O(4) quantum rotors on the anisotropic triangular lattice

Each site of the infinite anisotropic triangular lattice (parallel chains, joined by zigzag bonds) has a unit vector n with 4 components, whose squared angular momentum L² has levels l(l + 2). A site has 2 chain bonds and 4 zigzag bonds.
H = ½ Σ L_i² − (3/2) Σ_chain n_i·n_j − (3/8) Σ_zigzag n_i·n_j.
Bound the ground-state energy per site, e.

Bounds are rounded outwards (lower ones down, upper ones up). Gaps come from the printed bounds.

Write the coupling as −(9/4)n·γn, where the matrix γ has 1/3 on chain bonds and 1/12 on zigzag bonds. Then −1 ≤ γ ≤ 1, and dropping L² gives e ≥ −9/4. Next give each bond the share |γ_ij| of its ends' kinetic energy. Its ground state is rotation invariant, and there it is |γ_ij| times the pendulum L² − (9/2) cos θ, with cos θ = n_i·n_j, which is tridiagonal on the zonal harmonics C_l, since cos θ C_l = ((l + 2)C_(l+1) + l C_(l−1))/(2l + 2). Its off-diagonal entries are negative, so putting any positive numbers in place of the C_l bounds it by the least ratio of a row's value to its C_l. Successive ratios C_l/C_(l−1) = 0.298, 0.167, 0.105, 0.0796, 1, 1, … give at least −1.342. The shares add up to ½ per site, so e ≥ −0.671.

Completing a square gives L_i² ≥ div F_i − F_i² for any tangent field F_i. For a matrix B = b(γ), let F_i be the part of (Bn)_i tangent to the sphere, and s = n_i·(Bn)_i. Then L_i² ≥ 3(B_ii − s) + s² − (Bn)_i², and s² − 3s ≥ −9/4. What is left of H is a quadratic form in unit vectors, which its extreme eigenvalue bounds, so
e ≥ (3/2) tr b − 9/8 − ½ max(b² + (9/2)γ),
with the trace taken per site and the maximum over −1 ≤ γ ≤ 1. Closed walks, with steps u = 1/3 and v = 1/12, give tr γ² = 2u² + 4v² = 1/4, tr γ³ = 12uv² = 1/36, tr γ⁴ = 6u⁴ + 48u²v² + 36v⁴ = 65/576, tr γ⁵ = 120u³v² + 240uv⁴ = 5/144 and tr γ⁶ = 20u⁶ + 360u⁴v² + 1260u²v⁴ + 400v⁶ ≈ 0.0652, while tr γ = 0.
b = 2.08 − 1.08γ has tr b = 2.08 and b² + (9/2)γ = 4.3264 + 0.0072γ + 1.1664γ² ≤ 5.5, so e ≥ −0.755.
b = 2.19 − 1.14γ − 0.45γ² has tr b = 2.0775 and b² + (9/2)γ = 4.7961 − 0.4932γ − 0.6714γ² + 1.026γ³ + 0.2025γ⁴ ≤ 4.863, so e ≥ −0.441.
b = 2.18 − 1.04γ − 0.41γ² − 0.23γ³ has tr b ≈ 2.07111 and b² + (9/2)γ = 4.7524 − 0.0344γ − 0.706γ² − 0.15γ³ + 0.6465γ⁴ + 0.1886γ⁵ + 0.0529γ⁶ ≤ 4.753, so e ≥ −0.395.
The spherical model's b = √(4.5 − (9/2)γ) has tr b ≥ 2.0296 by Gauss quadrature, so e ≥ −0.331, which is the spin-wave energy less 9/8, but for rounding and the error of that quadrature.

From above, independent rotors with |ψ|² = exp(κ cos θ) have ⟨cos θ⟩ = m(κ) = I₂(κ)/I₁(κ) and energy (3/8)κm − (9/4)m². At κ = 2.4, m = 0.4935 and e ≤ −0.103. Let h = (9/2)γn. The Jastrow state |ψ|² = exp(½β Σ n·h) has, by parts, the energy ((3/8)β − ½)⟨n·h⟩. Take β = 0.54. Given the neighbours, n·h has the mean |h|m(β|h|). As m(x)/x falls, |h| ≤ 9/2, and ⟨h²⟩ ≥ 81/16 by Griffiths' inequality, ⟨n·h⟩ ≥ (9/8)m(2.43) ≥ 0.5598, and e ≤ −0.166. Let |ψ|² be the distribution of the directions of Gaussian vectors, each component with covariance R = (9/2 + 0.19 − (9/2)γ)^(−1/2). Their correlation ρ ≥ 0.23205 and 0.11990 across bonds gives ⟨n_i·n_j⟩ = (9π/32)ρ ₂F₁(½, ½; 3; ρ²) ≥ 0.20596 and 0.10606. The kinetic energy is ⅛ of the Fisher information under rotations, which forgetting the lengths can't raise. So it is at most (3/2)(R_ii (R⁻¹)_ii − 1) ≤ 0.20747, and e ≤ 0.20747 − 3/2 × 0.20596 − 3/4 × 0.10606 ≤ −0.181.

The table collects the lower bounds, by the degree of b. Gaps to −0.181 are relative to the best trial state's |e|, 0.181.
method | e ≥ | gap | seconds
single bonds | −0.671 | 271% | –
degree 1 | −0.755 | 317% | 0.006
degree 2 | −0.441 | 144% | 0.02
degree 3 | −0.395 | 118% | 0.01
degree 5 | −0.350 | 93% | 0.04
degree 8 | −0.336 | 86% | 0.08
square root | −0.331 | 83% | 0.1
So −0.331 ≤ e ≤ −0.181. Second-order perturbation theory gives −(9/4 + 2 × 9/64)/12 ≈ −0.211, which isn't excluded. Spin waves give −9/4 + 3/2 × 2.030 ≈ 0.80, above a trial state.

With the coupling scaled, and the better lower bound's gap relative to the size of the upper bound:
factor | e ≥ (bonds) | e ≥ (square root) | e ≤ | state | gap
1/8 | −0.01315 | −0.00446 | −0.00327 | Jastrow | 36%
1/4 | −0.0517 | −0.0181 | −0.0128 | Jastrow | 41%
1/2 | −0.1958 | −0.0747 | −0.0486 | Jastrow | 54%
2 | −1.99 | −1.32 | −0.98 | product | 35%
4 | −5.17 | −4.04 | −3.60 | product | 12%
16 | −27.69 | −24.95 | −24.22 | product | 3.0%